Weighted clusters for the spin-1/2 Heisenberg model on the Kekulé honeycomb lattice, J = (1, 0.6)

Spins 1/2 sit on the infinite Kekulé honeycomb lattice. Its 2D cell has six sites (A1 to A6), and A6(0,−1) is A6 shifted by (0,−1) cells. Each cell's nine bonds form two symmetry classes:
class 1, J₁ = 1: A1–A2, A1–A4, A2–A3, A3–A6, A4–A5, A5–A6 (making hexagons)
class 2, J₂ = 0.6: A1–A6(0,−1), A2–A5(1,−1), A3–A4(1,0) (making dimers)
H = Σ J Sᵢ·Sⱼ counts each bond once, with ħ = 1. Bound the ground-state energy per site, e.

Bounds are rounded outwards (lower ones down, upper ones up). Unless stated otherwise, gaps and percentages come from the printed numbers.

Let c₁, c₂ be the means of ⟨S·S⟩ over each class. Then e = c₁ + 0.3 c₂. Adding angular momenta shows 2c₁ ≥ −1 on a two-arm star (A1, A2, A4) and 2c₁ + c₂ ≥ −5/4 on a three-arm star (A1, A2, A4, A6(0,−1)). Multiplying by 0.2 and 0.3 and summing gives e ≥ −0.5750.

Any state bounds e from above. These repeat a unit along the given cell vectors, perhaps with commuting or disjoint gates on top, so that interval arithmetic can evaluate them on the infinite lattice.
optimized unit | repeated by | e ≤
six unentangled spins | (1,0) (0,1) | −0.325 + 10⁻⁶
six spins with 9 commuting gates exp(−iθSᶻSᶻ), one a bond, in local axes | (1,0) (0,1) | −0.4601
two 12-site clusters | (2,−2) (1,1) | −0.4725
one 12-site cluster joined by three 4-site gates | (1,0) (1,−2) | −0.4823

For Anderson's cluster bound, spread one cell's total couplings, 6 for c₁ and 1.8 for c₂, over the matching terms in a cluster, to make an operator W. Averaged over its symmetry copies, ⟨W⟩ = 6e in the ground state, so e ≥ λ/6 for its lowest eigenvalue λ. The weights can be tuned, and other terms added with weights that cancel over equivalent places, since neither changes that average. These are six of 44 clusters tried with tuned weights, each the best trade-off of bound and simplicity in its size range, except V, picked as a weaker contrast:
I, A1 with its three neighbours: A1, A6(0,−1), A2, A4
II, A1 with its three neighbours and four further sites: A1, A6(0,−1), A2, A4, A3(−1,0), A5(1,−1), A3, A5
III, A1 with its three neighbours and seven further sites: A1, A6(0,−1), A2, A4, A3, A5, A6, A3(−1,0), A5(1,−1), A3(0,−1), A5(0,−1)
IV, A1 with its three neighbours and eight further sites: A1, A6(0,−1), A2, A4, A3, A5, A6, A3(−1,0), A5(1,−1), A3(0,−1), A5(0,−1), A1(0,1)
V, a class-1 hexagon with its six neighbours: A1, A2, A3, A6, A5, A4, A1(0,1), A3(−1,0), A4(1,0), A6(0,−1), A2(−1,1), A5(1,−1)
VI, a class-2 bond with its four neighbours and ten further sites: A1, A6(0,−1), A2, A4, A3(0,−1), A5(0,−1), A3, A5, A2(0,−1), A4(0,−1), A6, A1(0,−1), A2(−1,0), A3(−1,0), A4(1,−1), A5(1,−1)

The table has certified lower bounds on e, with the number of free weights in brackets. The gap is from a row's best bound to the best trial state's energy, relative to that energy's magnitude, 0.4823.
cluster | sites | bonds by class | equal weights | tuned weights | added pair terms | added four-site terms | gap | seconds
I | 4 | 2+1 | −0.5545 | none free | none free | none free | 15% | <0.1
II | 8 | 4+3 | −0.5521 | −0.5266 (2) | −0.5177 (7) | −0.5170 (30) | 7.2% | 0.3
III | 11 | 8+3 | −0.5315 | −0.5123 (4) | −0.5054 (18) | −0.5042 (133) | 4.5% | 15
IV | 12 | 8+4 | −0.5230 | −0.5105 (5) | −0.5027 (23) | not run | 4.2% | 0.6
V | 12 | 6+6 | −0.5133 | none free | none free | none free | 6.4% | 0.1
VI | 16 | 14+5 | −0.5409 | −0.5081 (4) | −0.5020 (19) | not run | 4.1% | 26
On VI, tuned weights close 56% of the gap from −0.5409 and added pair terms 10%. The 11 sites of III beat the 12 of V by 0.0091.

Number the sites of IV from 1 to 12. Each row's terms share its weight evenly.
for | terms | equal weight | mean in a ground state of that W | tuned weight
c₁ | 1–3, 1–4 | 1.5 | −0.400 | 2.9
c₁ | 2–10, 2–11 | 1.5 | −0.487 | 0.6
c₁ | 3–5, 4–6 | 1.5 | −0.423 | 1.6
c₁ | 5–7, 6–7 | 1.5 | −0.415 | 0.9
c₂ | 1–2 | 0.45 | −0.174 | 0.8
c₂ | 3–9, 4–8 | 0.9 | −0.350 | 0.8
c₂ | 7–12 | 0.45 | −0.345 | 0.2
Equal weights let c₁ be −0.487 on 2–10 but −0.400 on the equivalent 1–3. Tuning gives these two terms the weights 0.30 and 1.5, and both means become −0.428 in a mixture of the tuned W's lowest states. For total Sᶻ = 0, 1, 2, 3, 4, W's lowest levels are −3.0628, −3.0628, −3.0628, −2.5921, −1.9172, and no other sector goes below the least of them. With these rounded weights, interval Cholesky factorization proves W ≥ −3.0628, so e ≥ −0.5105.

That optimum still tells apart operators that the lattice makes equivalent. Added terms equalize the sets (a), (b) and (c) in turn, each the best of up to four tried, using ten of the 18 further free weights.
set | added terms | mean just before its turn | weight
(a) | S·S on 1–8, 1–9 | 0.170 | −0.15
(a) | S·S on 1–10, 1–11 | 0.159 | −0.77
(a) | S·S on 2–3, 2–4 | 0.168 | 0.05
(a) | S·S on 5–9, 6–8 | 0.197 | 0.43
(a) | S·S on 5–12, 6–12 | 0.180 | 0.35
(a) | S·S on 8–11, 9–10 | 0.220 | 0.09
(b) | S·S on 1–5, 1–6 | 0.203 | 1.1
(b) | S·S on 3–4 | 0.203 | 0.08
(b) | S·S on 3–7, 4–7 | 0.190 | −1.65
(b) | S·S on 5–6 | 0.212 | 0.33
(b) | S·S on 10–11 | 0.244 | 0.14
(c) | S·S on 5–10, 6–11 | 0.156 | −0.15
(c) | S·S on 8–10, 9–11 | 0.219 | 0.15
The seven earlier weights are now 3.12, 0.21, 1.54, 1.13, 0.39, 0.98, 0.43. With this rounding, W ≥ −3.0191, so e ≥ −0.5032, a gain of 0.0073. With unrounded weights, the three steps bring 56%, 29% and 15% of the gain. The table's −0.5027 comes from a separate certificate, with all 23 free weights tuned to seven decimals.

The best lower bound is the table's entry for VI with added pair terms, whose certificate isn't printed. So −0.5020 ≤ e ≤ −0.4823, which is 0.1573 to 0.1770 below the unentangled state's −0.325. Quantum Monte Carlo on 864 sites at temperature 1/40 gives an uncertified −0.4886 ± 0.0001, 68% of the way from the lower bound to the upper.
uncertified mean | optimum of cluster VI | best trial state | difference × coefficient in e
c₁ | −0.4279 | −0.4268 | 0.0011
c₂ | −0.2467 | −0.1850 | 0.0185
The last column adds up to 0.0196, which differs from cluster VI's gap of 0.0197 owing to rounding.

Retuning cluster IV, without added terms, at other values of J₂ gives these bounds, beside its uncertified means:
J₂ | e ≥ | c₁ | c₂
0 | −0.4672 | −0.47 | 0.00
0.2 | −0.4720 | −0.46 | −0.10
0.4 | −0.4868 | −0.45 | −0.20
0.8 | −0.5415 | −0.40 | −0.34
1 | −0.5788 | −0.38 | −0.40
1.4 | −0.6700 | −0.32 | −0.51
Used as a trial state at another J₂, the original ground state has energy e + (0.5 c₂)(J₂ − 0.6), which can't be below that row's bound. Since e ≤ −0.4823, J₂ = 1.4 gives c₂ ≥ (−0.6700 + 0.4823)/0.4 ≥ −0.470 and J₂ = 0.2 gives c₂ ≤ (−0.4720 + 0.4823)/(−0.2) ≤ −0.051.